Gap between bands −2 and −1 in the continuum model of graphene twisted by 0.9°, with a 100 meV bias

Write wave vectors in the basis of two unit moiré reciprocal vectors, the second 60° anticlockwise of the first, so that G has integer entries and K = (1/3, 1/3). In one valley and in meV, layer 1 has 270 σ·p + 50 with p = k + G + K, and layer 2 has 270 σ·p − 50 with p = k + G − K. Tunnelling from 2 to 1 is T = Σ (110 σ·n) exp(iq·r), over q = (−1/3, −1/3), (2/3, −1/3), (−1/3, 2/3), where n is q's direction turned anticlockwise by 90°. Number the bands in order as …, −1, 1, …, continuing from the bare cones. Bound Δ = min E₋₁(k) − max E₋₂(k).

Bounds, including those on ‖W‖ and |k| below, are rounded outwards (lower ones down, upper ones up). Percentages and bounds on Δ come from the printed numbers.

T has two off-diagonal entries, each 110 times a sum of three phases. So W, which is all of H but the kinetic term, has ‖W‖ ≤ 3×110 + 50 = 380.

H has no lowest level, so a truncated matrix A gives no bound by itself. In the window |E| < 130, and for |k| ≤ 0.578, an omitted wave keeps a margin d = 270(|G ± K| − 0.578) − 380 − 130. If every d is positive, the omitted block of H − E has an inverse between ±1/d, even while W is being switched on. So by the Schur complement, with N states kept, bands −2 and −1 lie between levels N/2 − 1 and N/2 of A − R and the same levels of A + R, where R = Σ W|p⟩⟨p|W/d over the omitted states. A bound counts only if it falls inside the window. Where a coarse search puts the edges:

states | least d | E₋₂ at (1/9, −1/18), in A | certified | E₋₁ at Γ, in A | certified
24 | 270(√(7/3) − 0.578) − 510 ≈ −254 | −67.58 | no bound | −24.70 | no bound
48 | 270(√(13/3) − 0.578) − 510 ≈ −104 | −66.37 | no bound | −25.08 | no bound
108 | 270(√(25/3) − 0.578) − 510 ≈ 113 | −66.670 | [−66.674, −66.665] | −24.719 | [−24.725, −24.715]

In A, E₋₂ is too low with 24 states and too high with 48 states, and E₋₁ is too low with 48 states and too high with 24 states. Threefold rotations leave 1/3 of the zone, a polygon with corners Γ = (0, 0), M′ = (1/2, −1/2), M = (0, 1/2), K′ = (2/3, −1/3) and K = (1/3, 1/3).

k | bare cones | E₋₂ | E₋₁
Γ | −156, −156 | [−68.3, −68.2] | [−24.8, −24.7]
M′ | −78, −78 | [−93.6, −93.4] | [−8.9, −8.7]
K | −156, 0 | [−92.6, −92.3] | [3.5, 3.8]
K′ | −156, 0 | [−109.9, −109.3] | [−3.8, −3.6]

A is affine in k. On a triangle, the top Ritz value of A + R in the centre's states up to band −2 is convex, and so greatest at a corner. Six triangles give E₋₂ ≤ −48.0:

corners | top Ritz value there
Γ, M, (1/6, 1/6) | −48.4, −85.2, −78.6
Γ, (1/3, −1/6), K | −48.4, −63.5, −78.5
Γ, M′, (1/3, −1/6) | −48.0, −84.8, −73.7
(1/6, 1/6), M, K | −77.7, −88.5, −88.9
(1/3, −1/6), M′, K′ | −71.8, −87.9, −103.1
(1/3, −1/6), K′, K | −68.7, −94.1, −72.7

For E₋₁, add to A − R a large multiple of the projector on the centre's states up to band −2. By its rank, the least eigenvalue is still at most the level that bounds E₋₁. That is concave, and so least at a corner. Six triangles give E₋₁ ≥ −42.8:

corners | least eigenvalue there
Γ, M, (1/6, 1/6) | −42.8, −18.7, −13.4
Γ, (1/3, −1/6), K | −42.8, −27.9, −22.1
Γ, M′, (1/3, −1/6) | −40.9, −20.9, −18.6
(1/6, 1/6), M, K | −15.5, −14.6, −1.5
(1/3, −1/6), M′, K′ | −19.9, −16.1, −9.9
(1/3, −1/6), K′, K | −22.9, −19.9, −23.1

Conversely, E₋₂ ≥ −66.608 at (3/32, −3/64), found by the bisection below, and E₋₁ ≤ −24.715 at Γ, so Δ ≤ 41.893. The slack is the distance to that, as a share of its size. Now bisect the worst cell repeatedly, each half keeping its parent's bound if that is better.

triangles | max E₋₂ ≤ | min E₋₁ ≥ | Δ ≥ | slack | time
6 + 6 | −48.0 | −42.8 | 5.2 | 88% | 0.2 s
24 + 24 | −65.2 | −25.7 | 39.5 | 5.7% | 0.98 s
100 + 100 | −66.581 | −24.725 | 41.856 | 0.088% | 4.0 s

So 41.856 ≤ Δ ≤ 41.893 meV. Discarding the cells whose bounds rule them out puts the maximum within 0.069 of (3/32, −3/64) and the minimum within 0.073 of Γ, up to symmetry.